Lower bounds from spin-reflection positivity for a C₁₂H₁₀ hydrocarbon with two squares in the Pariser–Parr–Pople model

The molecule is C₁₂H₁₀, with the SMILES C=CC1=CC(C2=C(C=C)C=C2)=C1. Its 12 carbons, numbered in that order, have one π orbital each, and the 13 bonds are 1–2–…–9, 10–11, 3–12, 5–12, 6–11 and 7–10. The Hamiltonian is H = −Σ tᵢⱼhᵢⱼ + U Σ nᵢ↑nᵢ↓ + Σ Vᵢⱼ(nᵢ − 1)(nⱼ − 1), where hᵢⱼ = Σσ (c†ᵢσ cⱼσ + h.c.) hops along a bond. The hopping tᵢⱼ is 2.6 eV on 1–2 and 8–9, 2.2 eV on 2–3, 5–6 and 7–8, and 2.4 eV on the other bonds, with U = 11.13 eV. The geometry is idealized as flat, with bonds of 1.4 Å, regular rings, radial bonds from the rings and 120° angles in the chains; 1–2–3–4, 4–5–6–11 and 6–7–8–9 are trans. The last sum has each pair of atoms once. At r Å apart, Vᵢⱼ is the Mataga–Nishimoto form U/(1 + Ur/14.4) rounded to 0.01 eV, which at the shortest distances gives 5.35 eV at 1.40 Å, 4.40 eV at 1.98 Å and 3.87 eV at 2.425 Å.

E(M) is the lowest energy of this finite lattice model with 12 π electrons and Sᶻ = M, that is, with total spin at least M. We certify these energies and the spin gap.

Bounds are rounded outwards (lower ones down, upper ones up), unless marked ≈. Differences and percentages come from the printed numbers, and errors marked < are rounded up.

Atoms 1, 3, 5, 7, 9 and 11 form one sublattice, against six in the other, and we start from half the difference, M = 0. Exchange particles and holes for the down spins, with a sign on one sublattice. A state becomes a 924×924 matrix W, indexed by the occupations a of six up electrons and b of six down holes. H acts as L(W) = TW + WT + D∘W, where T is the spinless hopping, ∘ multiplies entries, and D(a, b) = ½Σᵢⱼ Vᵢⱼ(aᵢ − bᵢ)(aⱼ − bⱼ) with Vᵢᵢ = 11.13 eV. Moving one electron from atom 1 to 2 costs D = 11.13 − 5.35 = 5.78 eV. The matrix V has no eigenvalue below 4.47 eV, so the cross term −a·Vb is minus a Gram matrix.

Replacing a Hermitian W by |W| can't raise that term and changes no other, so some lowest state has W₀ ⪰ 0 (Lieb). If W ≻ 0 and L(W) ⪰ eW, then E(0) tr(W₀W) = tr(W₀L(W)) ≥ e tr(W₀W). This matrix form of Barta's bound needs only 924×924 factorizations for 853,776 amplitudes. The Hückel levels are ±5.757, ±4.870, ±3.054, ±2.678, ±0.871 and 0 (twice) eV. W = 1 has L(W) = 2T, so the lowest six give e ≈ 2×(−17.230) = −34.460 eV. The best determinant found gives −19.22254 eV and a converged Lanczos vector −21.21311 eV. Errors below are measured from the latter, as shares of the correlation energy between the two, 1.99057 eV.

The matrix exp(−βT) is a projected spin-density-wave state, and multiplying its entries by exp(−gD), a Jastrow factor, keeps it positive (β and g are in 1/eV). With tr W² = 1 and δ = 10⁻⁷ added to the diagonal, the largest e and the Rayleigh quotient bracket E(0) (a dash is below −100):

β | g = 0 | g = 0.02 | g = 0.05 | g = 0.07 | g = 0.1
0.15 | [−25.1, −16.2] | [−25.7, −15.3] | [−26.7, −13.8] | [−27.3, −12.8] | [−28.2, −11.2]
0.3 | [−82, −19.6] | [−32, −19.6] | [−23.3, −19.1] | [−23.9, −18.5] | [−25.0, −17.1]
0.4 | [–, −19.5] | [−65, −20.1] | [−23.1, −20.27] | [−22.8, −19.9] | [−23.9, −18.9]
0.7 | [–, −18.4] | [–, −19.5] | [−42, −20.65] | [−27.5, −20.89] | [−24.1, −20.59]
1.5 | [–, −17.3] | [–, −18.7] | [−67, −20.1] | [−51, −20.61] | [−39, −20.69]
3 | [–, −17.0] | [–, −18.4] | [−90, −19.8] | [−76, −20.35] | [−65, −20.51]

The best lower bound here, at β = 0.4 and g = 0.07, errs by 80%, and the best upper bound, at β = 0.7 and g = 0.07, by 16%. Lanczos vectors grown from W = 1 needn't be positive, so δ is tuned for their lower bounds.

steps | least eigenvalue of W | δ | E(0) ≥ | error | E(0) ≤ | error
4 | −0.02 | 0.03 | −25.67 | 224% | −17.854 | 169%
8 | −0.007 | 0.03 | −24.11 | 146% | −20.781 | 22%
12 | −0.009 | 0.1 | −27.50 | 316% | −21.144 | 3.5%
16 | −0.001 | 0.03 | −26.33 | 257% | −21.197 | 0.81%
24 | −10⁻⁴ | 0.003 | −23.89 | 134% | −21.21296 | 0.0075%
32 | −10⁻⁵ | 10⁻⁴ | −21.64 | 21% | −21.21311 | <0.0006%

After 116 Lanczos steps, W's eigenvalues begin 0.559, 0.558, 0.235, 0.235 and 0.173, and four of the 924 are below 10⁻⁷. With δ = 10⁻⁹ it proves −21.21313 ≤ E(0) ≤ −21.21311 eV, in 16 s. Other sectors go the same way.

M | size of W | free electrons | E(M) ≥ | E(M) ≤ | E(M) − E(M − 1)
0 | 924 | −34.460 | −21.2132 | −21.2131 | –
1 | 792 | −34.460 | −21.0448 | −21.0447 | [0.1683, 0.1685]
2 | 495 | −32.718 | −19.8763 | −19.8762 | [1.1684, 1.1686]
3 | 220 | −27.362 | −16.5115 | −16.5114 | [3.3647, 3.3649]
4 | 66 | −21.254 | −12.9568 | −12.9567 | [3.5546, 3.5548]
5 | 12 | −11.514 | −6.8345 | −6.8344 | [6.1222, 6.1224]
6 | 1 | 0.000 | 0.0000 | 0.0000 | [6.8344, 6.8345]

So the ground state is a singlet, and the lowest state of higher spin is 0.1683 to 0.1685 eV above it, against 0.000 eV for free electrons.